Sturmian bounds for Be₂HeH₃¹²⁺ as a piece of the body-centred cubic lattice

Nuclei 1–6, of charges 4, 1, 1, 4, 2, 1, are fixed at (0,2,1), (1,1,0), (1,1,2), (2,0,1), (2,2,1) and (2,2,3), in units of 0.8/√3. An electron in ℝ³, at distances r₁, …, r₆ from them, has H = −½Δ − 4/r₁ − 1/r₂ − 1/r₃ − 4/r₄ − 2/r₅ − 1/r₆ in atomic units. We enclose its ground energy E.

Bounds are rounded outwards (lower ones down, upper ones up), and the ratios Mv/v up for E's lower bound and down for its upper one. Gaps and percentages of −E come from the printed bounds.

The point group Cs makes the sites within {1,4} equivalent. The table gives the distances Rᵢⱼ, the potential of the other charges Zⱼ, and ⟨H⟩ (rounded up) in each nucleus's own 1s orbital. Distances, overlaps and matrices are shown rounded, but used unrounded.
site | to 1 | to 2 | to 3 | to 4 | to 5 | to 6 | Σ Zⱼ/Rᵢⱼ | 1s energy
1 | 0 | 0.8 | 0.8 | 1.31 | 0.924 | 1.31 | 8.49 | −16.4
2 | 0.8 | 0 | 0.924 | 0.8 | 0.8 | 1.53 | 14.2 | −9.78
3 | 0.8 | 0.924 | 0 | 0.8 | 0.8 | 0.8 | 14.8 | −10.0
5 | 0.924 | 0.8 | 0.8 | 0.924 | 0 | 0.924 | 12.2 | −13.2
6 | 1.31 | 1.53 | 0.8 | 1.31 | 0.924 | 0 | 10.2 | −8.46
Site 1 gives E ≤ −16.4, and merging all 13 units of charge gives E ≥ −84.5.

In the inner product of −½Δ + k²/2, k/rᵢ = Σₙ Pᵢₙ/n, where Pᵢₙ projects on the n² Sturmians of shell n about site i (hydrogen orbitals, all with exponent k). So H ≥ −k²/2 exactly when K = Σ ZᵢPᵢₙ/n is at most k (Birman–Schwinger). Past shell N, replacing 1/n by 1/(N+1) raises K and gives a lower bound on E, while replacing it by 0 gives an upper bound. As Σₙ Pᵢₙ = 1, either leaves a finite matrix.

For N = 1, K ≤ 6.5 + ½Σ ZᵢPᵢ₁, and that sum's nonzero eigenvalues are those of Mᵢⱼ = S(Rᵢⱼ)Zⱼ, with the overlap S(R) = (1+kR)e^(−kR). For a positive v, the top one lies between the least and greatest (Mv)ᵢ/vᵢ (Collatz–Wielandt). At k = 8.6, S(0.8) = 0.0081, S(0.924) = 0.0032 and the rest are under 0.0005. With v = 1 the greatest ratio is 4.024. So K ≤ 6.5 + 4.024/2 ≤ 8.6, and E ≥ −36.98.
For the upper bound, K ≥ Σ ZᵢPᵢ₁. At k = 4.2, S(0.8) = 0.151, S(0.924) = 0.101, S(1.31) = 0.027 and S(1.53) = 0.012. Here are M, with its columns summed over equivalent sites, and a v:
M | 1,4 | 2 | 3 | 5 | 6 | v | Mv/v
1 | 4.107 | 0.151 | 0.151 | 0.202 | 0.027 | 3 | 4.275
2 | 1.212 | 1 | 0.101 | 0.303 | 0.012 | 1 | 5.038
3 | 1.212 | 0.101 | 1 | 0.303 | 0.151 | 1 | 5.038
5 | 0.806 | 0.151 | 0.151 | 2 | 0.101 | 1 | 4.721
6 | 0.215 | 0.012 | 0.151 | 0.202 | 1 | 0 | –
So K reaches 4.275 ≥ 4.2, and E ≤ −8.82.

More shells, with k tuned, give these bounds in interval arithmetic. Only functions invariant under Cs are needed, as the ground state is positive.
N | functions | tail 13/(N+1) | lower | upper | gap/(−E) | time
1 | 5 | 13/2 | −36.2 | −9.1 | 155% | 20 ms
2 | 21 | 13/3 | −24.7 | −11.7 | 74% | 20 ms
3 | 54 | 13/4 | −20.3 | −14.7 | 32% | 20 ms
4 | 110 | 13/5 | −18.7 | −16.3 | 14% | 30 ms
6 | 315 | 13/7 | −17.87 | −17.13 | 4.2% | 70 ms
8 | 684 | 13/9 | −17.69 | −17.34 | 2.0% | 0.3 s
11 | 1650 | 13/12 | −17.61 | −17.45 | 0.92% | 2.5 s
From N = 6 to 11 the gap falls like N^−2.5. The upper bound passes site 1's −16.4 by N = 6. An uncertified Ritz calculation in 339 Gaussians gives −17.54.

A cut only misprices the weight beyond it. Here, uncertified, are the N = 11 trial state's weights ⟨Pᵢₙ⟩ in percent, the Gaussians' ⟨1/rᵢ⟩ = −∂E/∂Zᵢ, and the same derivative of the N = 2 lower bound.
site | n=1 | 2 | 3 | 4 | 5 | 6 | n>6 | ⟨1/rᵢ⟩ | at N=2
1 | 33.3 | 15.0 | 13.7 | 14.0 | 9.9 | 4.7 | 9.4 | 2.11 | 4.59
2 | 7.1 | 25.8 | 35.0 | 17.9 | 5.0 | 2.6 | 6.6 | 1.48 | 2.33
3 | 8.3 | 27.1 | 33.6 | 16.7 | 5.1 | 2.6 | 6.6 | 1.53 | 2.33
5 | 7.4 | 20.6 | 31.1 | 20.3 | 8.0 | 4.2 | 8.4 | 1.40 | 2.31
6 | 0.3 | 2.8 | 13.2 | 28.7 | 26.1 | 9.5 | 19.4 | 0.858 | 2.29
So ⟨−½Δ⟩ ≈ −17.54 + 8×2.11 + 1.48 + 1.53 + 2×1.40 + 0.858 ≈ 6.0. Cutting only some sites from 8 shells to 2 drops the lower bound from −17.69 to −20.32 for {1,4} (15% of −E), −18.34 for {5} (3.7%), −18.24 for {6} (3.2%), −17.92 for {2} (1.3%) and −17.91 for {3} (1.3%).

Changing the charge of {2}, at N = 8:
charge | E
0.25 | [−16.61, −16.25]
0.5 | [−16.97, −16.60]
0.75 | [−17.32, −16.97]
1 | [−17.69, −17.34]
1.25 | [−18.06, −17.71]
1.5 | [−18.44, −18.10]
E is concave in it, with slope −⟨1/r₂⟩. So the chords from 1 to 0.25 and 1.5 prove 0.97 ≤ ⟨1/r₂⟩ ≤ 2.20.